A Peierls distortion of the attractive Hubbard model on the two-leg ladder at n = 1

Spin-½ electrons move on an infinite one-dimensional lattice with sites A, B, C and D in each cell. Each cell's bonds, with the far end's cell offset in brackets, are of two types:
  α (legs): A–C, B–D, C–A(1), D–B(1), with t = 1
  β (rungs): A–B, C–D, with t = 2
Each site has three bonds.

  H = −Σ_bonds t T_ij + Σ_sites (U/2) q_i²,

with T_ij = Σ_σ (c†_iσ c_jσ + h.c.) and q_i = n_i − 1. Here U = −4. There is n = 1 electron per site, and e is the ground-state energy per site. A static distortion multiplies t by 1 + u on A–C and D–B(1), and by 1 − u on B–D and C–A(1), at an elastic cost Ku² per site, with |u| ≤ 1. For which K does the minimum of Φ = e(u) + Ku² provably lie at u ≠ 0, and where?

Bounds on e, Φ and |u| are rounded outwards (lower ones down, upper ones up), and the limits on K down. Gaps come from the printed numbers.

Lower bounds come from Anderson's argument. In a symmetry-averaged state equivalent terms have equal means, so one cell of H has the same mean as any cluster operator h with the same total coefficient for each type of term. That mean is at least the lowest level of h over all particle numbers. All sites are equivalent. At u ≠ 0 only the symmetries that keep the distortion count, so some types split. The coefficients are optimized on the sites A0 B0 C0 D0, and then on A0 B0 C0 D0 A1 B1 C1 D1, there with T_ij and S_i·S_j allowed on further pairs (S_i the spin at i), in 6 s a point. Sites are named by position, so B1 is site B of cell 1. Upper bounds are from matrix-product states of bond dimension up to 56. The gap between the two is given relative to the energy 1.2735 that the undistorted trial state gains over uncorrelated sites, filled at random so as to minimize just the on-site terms. At u = 0 these have energy −2.0000.

At u = 0, with sites numbered from 1 as listed, the coefficients on four sites round to
  h = −4(T_13 + T_24)/2 − 4(T_12 + T_34)/2 − 8(q_1² + q_2² + q_3² + q_4²)/4.
With 0, 1, 2, … electrons the lowest levels are about −8.00, −10.00, −13.37, −12.42, −13.657, −12.42, −13.37, −10.00, −8.00. The proved minimum gives e ≥ −13.6569/4 ≥ −3.4143.

At u = 0.5, the coefficients on four sites round to
  h = −3 T_13 − T_24 − 4(T_12 + T_34)/2 − 8.79(q_1² + q_3²)/2 + 0.79(q_2² + q_4²)/2.
The levels are about −8.00, −10.44, −13.54, −13.67, −13.742, −13.67, −13.54, −10.44, −8.00. The proved minimum gives e ≥ −13.7421/4 ≥ −3.4356.

The table's other lower bounds, including all those on 8 sites, come from separate certificates that are not shown. Unless stated otherwise, what follows uses the better lower bound in each row.
u | lower bound, 4 sites | lower bound, 8 sites | upper bound | gap
0 | −3.4143 | −3.2852 | −3.2735 | 0.92%
0.1 | −3.4151 | −3.2890 | – | –
0.2 | −3.4175 | −3.3006 | −3.2904 | 0.80%
0.3 | −3.4216 | −3.3206 | −3.3116 | 0.71%
0.4 | −3.4276 | −3.3519 | −3.3414 | 0.82%
0.5 | −3.4356 | −3.3969 | −3.3799 | 1.3%
0.6 | −3.5047 | −3.4523 | −3.4270 | 2.0%
0.8 | −3.7108 | −3.5891 | −3.5445 | 3.5%
1 | −3.9618 | −3.7512 | – | –

The lattice distorts if some trial state has Φ below the lower bound at u = 0:
  u = 0.2: (−3.2852 + 3.2904)/0.2² proves it for K < 0.130
  u = 0.3: (−3.2852 + 3.3116)/0.3² proves it for K < 0.293
  u = 0.4: (−3.2852 + 3.3414)/0.4² proves it for K < 0.351
  u = 0.5: (−3.2852 + 3.3799)/0.5² proves it for K < 0.378
  u = 0.6: (−3.2852 + 3.4270)/0.6² proves it for K < 0.393
  u = 0.8: (−3.2852 + 3.5445)/0.8² proves it for K < 0.405
So u ≠ 0 for every K < 0.405. The bound from four sites would reach K < 0.203. If the trial energy at u = 0 were exact, the limit would be 0.426.

A symmetry reverses u, and e is concave in u since H is linear in it. So between grid points e lies above the chords of the lower bounds. At K = 0.32 the best trial state has Φ ≤ −3.5445 + 0.32 × 0.8² ≤ −3.3397.
range of u | slope of the chord | Φ is at least | verdict
0 to 0.1 | −0.038 | −3.2864 | excluded
0.1 to 0.2 | −0.116 | −3.2880 | excluded
0.2 to 0.3 | −0.2 | −3.2918 | excluded
0.3 to 0.4 | −0.313 | −3.3007 | excluded
0.4 to 0.5 | −0.45 | −3.3169 | excluded
0.5 to 0.6 | −0.554 | −3.3371 | excluded
0.6 to 0.8 | −0.684 | −3.3843 | possible
0.8 to 1 | −0.8105 | −3.4312 | possible
Solving for the crossings, and rounding outwards, leaves 0.6 ≤ |u| ≤ 1.

At K = 0.22, u = 0.8 gives Φ ≤ −3.4037, which leaves 0.67 ≤ |u| ≤ 1. At K = 0.6, u = 0 gives Φ ≤ −3.2735, which leaves |u| ≤ 0.25. At K = 2, u = 0 gives Φ ≤ −3.2735, which leaves |u| ≤ 0.09.